The order of the low levels of BeH₂⁴⁺ (line with spacings R and 2R, R = 1.25 bohr)

Two electrons move in the continuum around fixed nuclei: H(1), Be and H(2) lie on a line in that order, with spacings R and 2R, where R = 1.25. In atomic units Ĥ = h₁ + h₂ + 1/r₁₂, with h = −∇²/2 − 1/r_H(1) − 4/r_Be − 1/r_H(2). Energies omit the nuclear repulsion, 4/1.25 + 4/2.5 + 1/3.75 ≈ 5.067. The point group is C∞v, of whose rotations about the z axis only multiples of 45° are used to sort the states. Levels are numbered 1¹Σ⁺, 2¹Σ⁺, … in each sector. How much of their order can be proved?

Bounds are rounded outwards (lower ones down, upper ones up). Gaps come from the printed numbers.

The states of h below −1.48 are counted by the eigenvalues above 1 of its Birman–Schwinger kernel. Expanding that in 1518 Sturmians, with a bound on the rest, shows that eigenvalue number 15 is at most 0.941, so there are only 14: 6×σ + 3×π + δ. Gaussian orbitals |i⟩ approximate those, and 7×σ + 3×π + δ more allow for correlation. Bounds on their residuals prove h ≥ Σ eᵢ|i⟩⟨i| − 1.48(1 − P), where P projects on all 29. These are the main ones used below, with their radius about the centre of charge, their mean inverse distance from each kind of centre (which shows where they sit) and their e:

orbital | √⟨r²⟩ | ⟨1/r_H(1)⟩ | ⟨1/r_Be⟩ | ⟨1/r_H(2)⟩ | e
1σ | 0.485 | 0.81 | 4.00 | 0.40 | −9.204
2σ | 1.44 | 1.46 | 1.06 | 0.31 | −3.563
1π | 1.29 | 0.68 | 1.06 | 0.37 | −3.032
3σ | 1.47 | 0.48 | 1.00 | 0.59 | −3.020
4σ | 2.3 | 0.43 | 0.56 | 1.02 | −2.133

Without repulsion a configuration has its bare energy, the sum of its e. A state with an electron outside P is only known to lie above −9.204 − 1.48 = −10.684, a ceiling on every bound from these orbitals. Bazley's projection restores part of the repulsion: by Cauchy–Schwarz, 1/r₁₂ is at least the operator that is (Q r₁₂ Q)⁻¹ on a set Q of configurations and 0 elsewhere, so that replacement lowers every level. Here Q holds all 841 products, and the true Ĥ in the same space gives upper bounds (23 s). Each gap is relative to the level's distance below the one-electron ion at −9.203.

level | leading configuration (uncertified) | its bare energy | lower | upper | gap
1¹Σ⁺ | (1σ)² 98% | −9.204 − 9.204 = −18.408 | −16.217 | −16.055 | 2.4%
1³Σ⁺ | 1σ 2σ 97% | −9.204 − 3.563 = −12.767 | −11.913 | −11.903 | 0.37%
2¹Σ⁺ | 1σ 2σ 95% | −9.204 − 3.563 = −12.767 | −11.811 | −11.782 | 1.1%
2³Σ⁺ | 1σ 3σ 94% | −9.204 − 3.020 = −12.224 | −11.498 | −11.491 | 0.31%
3¹Σ⁺ | 1σ 3σ 87% | −9.204 − 3.020 = −12.224 | −11.422 | −11.399 | 1.0%
1³Π | 1σ 1π 96% | −9.204 − 3.032 = −12.236 | −11.356 | −11.344 | 0.56%
1¹Π | 1σ 1π 93% | −9.204 − 3.032 = −12.236 | −11.281 | −11.256 | 1.2%
3³Σ⁺ | 1σ 4σ 95% | −9.204 − 2.133 = −11.337 | −10.833 | −10.809 | 1.5%
4¹Σ⁺ | 1σ 4σ 90% | −9.204 − 2.133 = −11.337 | −10.802 | −10.766 | 2.3%

The same calculation puts every other level at −10.684 or above, so exactly 4·1 + 1·2 + 3·3 + 1·6 = 21 states lie lower, counting each level's spin and spatial degeneracy. The proved order is 1¹Σ⁺ < 1³Σ⁺ < 2¹Σ⁺ < 2³Σ⁺ < 3¹Σ⁺ < 1³Π < 1¹Π < 3³Σ⁺ < 4¹Σ⁺.

Separate Temple–Lehmann bounds with correlated Gaussians narrow 1¹Σ⁺ to [−16.0635004, −16.0634822], 1³Σ⁺ to [−11.905337, −11.905013] and 1³Π to [−11.346900, −11.346483].

Where one configuration makes up at least half of both a triplet and a singlet of the same symmetry, the best of these enclosures test Hund's rule. The means are those of the pure configuration in each spin:

configuration | levels | ⟨r₁₂⟩ | ⟨1/r₁₂⟩ | singlet − triplet | lower level
1σ 2σ | 1³Σ⁺, 2¹Σ⁺ | 1.30, 1.23 | 0.906, 1.07 | [0.094013, 0.123337] | triplet
1σ 3σ | 2³Σ⁺, 3¹Σ⁺ | 1.51, 1.48 | 0.788, 0.951 | [0.069, 0.099] | triplet
1σ 1π | 1³Π, 1¹Π | 1.26, 1.19 | 0.951, 1.11 | [0.065483, 0.090900] | triplet
1σ 4σ | 3³Σ⁺, 4¹Σ⁺ | 2.29, 2.29 | 0.520, 0.552 | [0.007, 0.067] | triplet